An infinite trigonal-prismatic (1H) layer of CdCl₂, with a cell of 7.2 bohr and model ions

The sheet has two axes of 7.2 bohr at 120°, and each cell holds Cd at (0, 0, 0) and Cl at (1/3, 2/3, 3.05), (1/3, 2/3, −3.05), given as two fractions of those axes and a height z in bohr. The atoms are clamped model ions, with Z = 2, r_c = 1 for Cd, and Z = 7, r_c = 0.74 for Cl. They repel as point charges, and attract an electron by −Z[erf(2r/r_c + 2) + erf(2r/r_c − 2)]/2r. Electrons, N = 16 per cell, move in all of three-dimensional space with kinetic energy p²/2 and repulsion 1/r (atomic units). Bound the ground-state energy per cell, e, in the limit of large periodic supercells.

Bounds are rounded outwards (lower ones down, upper ones up). Gaps and percentages come from the printed numbers.

From below. Replace the repulsion by erf(r/s)/r with s = 1.4, which is smaller and has a positive Fourier transform. Its energy then lies above its tangent at any reference charge (Onsager). Neutralize each ion by Gaussian clouds ∝ exp(−r²/w²), with the charges Cd 1 (w = 3) + 1 (w = 3.1); Cl 7 (w = 1.5). The electrons become independent, and a cloud of charge q adds q erf(r/√(w² + s²))/r to its ion's potential, which makes it short-ranged:

r | 0.4 | 0.8 | 2 | 3 | 4
Cd | 0.45 | −0.054 | −0.40 | −0.14 | −0.046
Cl | 2.1 | −1.5 | −0.59 | −0.090 | −0.010

The constants per cell are −N/(s√π) = −6.448 for the electrons' self-energy, −22.251 for the clouds', and 0.827 from the leftover repulsions Σqq′ erfc(d/√(w² + w′² + s²))/d between sites at distance d. They come from these pairs, at unrounded d:

pair | d | number per cell | energy
Cd–Cl | 5.156 | 6 | 0.771
Cl–Cl | 6.100 | 1 | 0.006
Cd–Cd | 7.200 | 3 | 0.041
Cl–Cl | 7.200 | 6 | 0.003
Cd–Cl | 8.856 | 6 | 0.006
others | – | – | 0.0003

Neumann walls can only lower the levels, so cut space at a centred slab of thickness 15. Outside it the potential exceeds −0.0039, so nothing there lies below the Fermi level, −0.198. Each screened ion's potential is negative from the walls on, so adding its mirror images lowers the potential inside and makes it periodic. Those bands are certified with 3200 cosine and plane waves, where a Schur complement for the others costs 0.0087, and on 64 k-points, where concavity in k costs 0.042. With both allowances they sum to at least −6.164, and the occupied ones, with all but the farthest waves' part of that complement, are:

band | parity | near k = 0 | sampled range | electrons | energy
1 | even in z | −0.817 | −0.817 to −0.810 | 2 | −1.624
2 | odd in z | −0.807 | −0.807 to −0.801 | 2 | −1.606
3 | even in z | −0.304 | −0.304 to −0.289 | 2 | −0.591
4 | even in z | −0.211 | −0.269 to −0.211 | 2 | −0.518
5 | odd in z | −0.213 | −0.261 to −0.211 | 2 | −0.487
6 | even in z | −0.211 | −0.257 to −0.211 | 2 | −0.463
7 | odd in z | −0.198 | −0.233 to −0.198 | 2 | −0.430
8 | odd in z | −0.198 | −0.205 to −0.198 | 2 | −0.402
The energies total −6.121. Concavity, the farthest waves and rounding take off another 0.043.

From above. Take Bloch orbitals that vanish on the walls (3049 waves, periodic parts frozen around each of 16 k-points). Confining the electric field to the slab can only raise its energy (Thomson), which bounds the electrostatics by an Ewald sum over mirror images, whose cores only repel. The freezing damps exchange at separation r by no more than a factor 1 − (r/13)², and what lies beyond is negative and dropped.

trial state | kinetic | ions and Hartree ≤ | exchange ≤ | e ≤ | time
unpolarized | 9.788 | −33.291 | −5.230 | −28.73 | 31 s

The lower bound depends on the clouds as follows, each with its own s. The sums list the three constants in the order above, and gaps are relative to the trial state's exchange energy.

clouds | s | constants + bands | e ≥ | gap to −28.73, over 5.230 | time
points (w = 0) | 2.1 | −4.299 − 27.403 + 0.009 − 5.960 | −37.66 | 171% | 20 s
Cd 2 (w = 3.1); Cl 7 (w = 1.5) | 1.4 | −6.448 − 22.244 + 0.872 − 6.216 | −34.04 | 102% | 21 s
Cd 1 (w = 3) + 1 (w = 3.1); Cl 7 (w = 1.5) | 1.4 | −6.448 − 22.251 + 0.827 − 6.164 | −34.04 | 102% | 15 s

At fixed clouds, s trades two losses, measured here in the best trial state: the dropped repulsion erfc(r/s)/r, mirror images included, and the energy of the density's fluctuations about its mean.

s | dropped repulsion | fluctuations | constants + bands | e ≥
0.63 | 0.493 | 9.52 | −14.329 − 25.503 + 0.606 − 1.444 | −40.67
0.98 | 1.19 | 4.85 | −9.211 − 24.172 + 0.682 − 2.609 | −35.31
1.4 | 2.37 | 2.62 | −6.448 − 22.251 + 0.827 − 6.164 | −34.04
1.8 | 3.74 | 1.64 | −5.015 − 20.357 + 1.031 − 10.522 | −34.87
2.1 | 4.85 | 1.22 | −4.299 − 18.993 + 1.240 − 13.936 | −35.99

The walls can also be moved in. The spreads are the electrons' uncertified rms z.

slab | potential outside ≥ | e ≥ (Neumann) | spread | e ≤ (Dirichlet) | spread
11 | −0.27 | −34.65 | some at the floor | −28.18 | 2.99
13 | −0.038 | −34.09 | 3.16 | −28.66 | 3.08
15 | −0.0039 | −34.04 | 3.13 | −28.73 | 3.12

So −34.04 ≤ e ≤ −28.73, a gap of 0.332 per electron. Per cell it is 102% of the trial exchange energy and 18% of the upper bound's size. Narrowing the slab to 11 costs 0.61 below and 0.55 above, and there the proved floor outside, which is not sharp, limits the Fermi level. At s = 1.4 the two losses make up 44.6% and 49.3% of the gap, and the band sum's allowances 1.0%, which leaves 5.1% for the rest.